Weighted clusters for the spin-1/2 Heisenberg model in a field on the pendant-spin ruby lattice, J = (1, 1, 1), h = 1

Spins 1/2 sit on the infinite ruby lattice with one extra site hanging from every site. Its 2D cell has twelve sites (A1 to A6, B1 to B6), and A4(0,1) is A4 shifted by (0,1) cells. Each cell's 18 bonds form three symmetry classes:
class 1, J₁ = 1: A1–A3, A1–A6, A2–A4, A2–A5, A3–A6, A4–A5 (making triangles)
class 2, J₂ = 1: A1–A2, A1–A4(0,1), A2–A3(−1,0), A3–A5(0,1), A4–A6(−1,0), A5–A6 (making hexagons)
class 3, J₃ = 1: A1–B1, A2–B2, A3–B6, A4–B3, A5–B4, A6–B5 (to the pendant sites, making dimers)
H = Σ J Sᵢ·Sⱼ − h Σ Sᶻᵢ counts each bond once, with h = 1 and ħ = 1. Bound the ground-state energy per site, e.

Bounds are rounded outwards (lower ones down, upper ones up), and the levels in the term-by-term sum down. Unless stated otherwise, gaps and percentages come from the printed numbers.

Let c₁, c₂, c₃ be the means of ⟨S·S⟩ over each class and m(A), m(B) those of ⟨Sᶻ⟩ over each letter's sites. Then e = 0.5 c₁ + 0.5 c₂ + 0.5 c₃ − 0.5 m(A) − 0.5 m(B). Let each bond take the field 0.2 |J| from an A site and |J| from a B site. One bond splits by its total Sᶻ, with levels −0.75, 0.25, 0.05, 0.45 in classes 1 and 2; −0.25 ± √0.41, −0.35, 0.85 in class 3. Term by term, e ≥ −0.75 − (1/2) × 0.8904 = −1.1952.

Any state bounds e from above. These repeat a unit along the given cell vectors, perhaps with commuting or disjoint gates on top, so that interval arithmetic can evaluate them on the infinite lattice.
optimized unit | repeated by | e ≤
24 unentangled spins | (1,0) (1,−2) | −0.4577
24 spins with 36 commuting gates exp(−iθSᶻSᶻ), one a bond, in local axes | (1,0) (1,−2) | −0.5450
two 12-site clusters | (1,0) (1,−2) | −0.5291
two 12-site clusters joined by four 4-site gates | (1,0) (1,−2) | −0.5599

For Anderson's cluster bound, spread one cell's total couplings, 6 for c₁, 6 for c₂, 6 for c₃, −6 for m(A) and −6 for m(B), over the matching terms in a cluster, to make an operator W. Averaged over its symmetry copies, ⟨W⟩ = 12e in the ground state, so e ≥ λ/12 for its lowest eigenvalue λ. The weights can be tuned, and other terms added with weights that cancel over equivalent places, since neither changes that average. These are five of 38 clusters tried with tuned weights, each the best trade-off of bound and simplicity in its size range, except IV, picked as a weaker contrast:
I, A1 with its five neighbours and two further sites: A1, B1, A3, A6, A2, A4(0,1), A5, A5(0,1)
II, a class-2 bond with its eight neighbours: A1, A2, A5, A6, A3, A4, B1, B2, A3(−1,0), A4(0,1)
III, a class-2 bond with its eight neighbours and two further sites: A1, A2, A5, A6, A3, A4, B1, B2, A3(−1,0), A4(0,1), A5(−1,1), A6(−1,1)
IV, a class-1 triangle with its nine neighbours: A1, A3, A6, B1, B5, B6, A2, A5, A2(1,0), A4(1,0), A4(0,1), A5(0,1)
V, a class-2 bond with its eight neighbours and four further sites: A1, A2, A5, A6, A3, A4, B1, B2, A3(−1,0), A4(0,1), B4, B5, A5(−1,1), A6(−1,1)

The table has certified lower bounds on e, with the number of free weights in brackets. The gap is from a row's best bound to the best trial state's energy, relative to that energy's magnitude, 0.5599.
cluster | sites | bonds by class | equal weights | tuned weights | added pair terms | added three-site terms | gap | seconds
I | 8 | 5+4+1 | −0.8291 | −0.6274 (6) | −0.6212 (16) | −0.6207 (38) | 11% | 1
II | 10 | 6+4+2 | −0.7762 | −0.6183 (7) | −0.6126 (25) | −0.6110 (79) | 9.1% | 5
III | 12 | 6+7+2 | −0.7542 | −0.6134 (10) | −0.6055 (46) | not run | 8.1% | 7
IV | 12 | 6+6+3 | −0.6985 | −0.6154 (2) | −0.6154 (4) | −0.6154 (8) | 9.9% | 2
V | 14 | 6+7+4 | −0.6984 | −0.6120 (12) | −0.6034 (62) | not run | 7.8% | 52
On V, tuned weights close 62% of the gap from −0.6984 and added pair terms 6.2%.

Number the sites of III from 1 to 12. Each row's terms share its weight evenly.
for | terms | equal weight | mean in a ground state of that W | tuned weight
c₁ | 1–4, 2–3 | 2 | −0.089 | 2.421
c₁ | 1–5, 2–6 | 2 | −0.251 | 2.423
c₁ | 3–6, 4–5 | 2 | −0.165 | 1.156
c₂ | 1–2 | 6/7 | 0.060 | 2.848
c₂ | 1–10, 2–9 | 12/7 | −0.305 | 2.759
c₂ | 3–4 | 6/7 | −0.592 | 0
c₂ | 9–11, 10–12 | 12/7 | −0.162 | 0.4
c₂ | 11–12 | 6/7 | −0.646 | −0.007
c₃ | 1–7, 2–8 | 6 | −0.545 | 6
m(A) | 1, 2 | −1.2 | −0.308 | −5.022
m(A) | 3, 4 | −1.2 | 0.061 | −0.286
m(A) | 5, 6 | −1.2 | 0.415 | −0.286
m(A) | 9, 10 | −1.2 | 0.417 | −0.307
m(A) | 11, 12 | −1.2 | 0.049 | −0.099
m(B) | 7, 8 | −6 | 0.366 | −6
Equal weights let m(A) be −0.308 on site 1 but 0.417 on the equivalent site 9. Tuning gives these two terms the weights −2.5 and −0.15, and both means become 0.037 in a mixture of the tuned W's lowest states. For total Sᶻ = −1, 0, 1, 2, 3, W's lowest levels are −7.0373, −7.2878, −7.3607, −7.3606, −7.2742, and no other sector goes below the least of them. With these rounded weights, interval Cholesky factorization proves W ≥ −7.3607, so e ≥ −0.6134.

That optimum still tells apart operators that the lattice makes equivalent. Added terms equalize the sets (a), (b) and (c) in turn, each the best of up to four tried, using four of the 36 further free weights.
set | added terms | mean just before its turn | weight
(a) | SˣSˣ + SʸSʸ on 1–11, 2–12 | −0.128 | 0.5
(a) | SˣSˣ + SʸSʸ on 9–10 | −0.223 | −0.5
(b) | SˣSˣ + SʸSʸ on 1–8, 2–7 | 0.107 | −0.74
(b) | SˣSˣ + SʸSʸ on 7–10, 8–9 | 0.141 | 0.74
(c) | SˣSˣ + SʸSʸ on 1–6, 2–5 | 0.097 | 0.12
(c) | SˣSˣ + SʸSʸ on 3–5, 4–6 | 0.021 | −0.15
(c) | SˣSˣ + SʸSʸ on 3–9, 4–10 | 0.095 | 0.03
The 15 earlier weights are now 2.42, 2.47, 1.11, 2.94, 2.97, 0, 0.11, −0.02, 6, −5.18, −0.23, −0.24, −0.3, −0.05, −6. With this rounding, W ≥ −7.3102, so e ≥ −0.6092, a gain of 0.0042. With unrounded weights, the three steps bring 67%, 25% and 8% of the gain. The table's −0.6055 comes from a separate certificate, with all 46 free weights tuned to seven decimals.

The best lower bound is the table's entry for V with added pair terms, whose certificate isn't printed. So −0.6034 ≤ e ≤ −0.5599, which is 0.1022 to 0.1457 below the unentangled state's −0.4577. Diagonalizing 12 sites with periods (1,0) (0,1) gives an uncertified −0.5421, which the upper bound rules out for the infinite lattice.
uncertified mean | optimum of cluster V | best trial state | difference × coefficient in e
c₁ | −0.1801 | −0.1395 | 0.0203
c₂ | −0.3795 | −0.3328 | 0.0234
c₃ | −0.1784 | −0.1914 | −0.0065
m(A) | 0.0398 | 0.0450 | −0.0026
m(B) | 0.4289 | 0.4112 | 0.0089
The last column adds up to 0.0435, which is cluster V's gap.

Retuning cluster III, without added terms, at other values of h gives these bounds, beside some of its uncertified means:
h | e ≥ | m(A) | m(B)
0.25 | −0.5041 | 0.002 | 0.08
0.5 | −0.5223 | 0.01 | 0.22
0.75 | −0.5614 | 0.02 | 0.35
1.25 | −0.6728 | 0.06 | 0.44
1.5 | −0.7385 | 0.09 | 0.46
2 | −0.8831 | 0.13 | 0.48
Used as a trial state at another h, the original ground state has energy e + (−0.5 m(A) − 0.5 m(B))(h − 1), which can't be below that row's bound. Since e ≤ −0.5599, h = 2 gives 0.5 m(A) + 0.5 m(B) ≤ (−0.8831 + 0.5599)/(−1) ≤ 0.324 and h = 0.5 gives 0.5 m(A) + 0.5 m(B) ≥ (−0.5223 + 0.5599)/0.5 ≥ 0.075.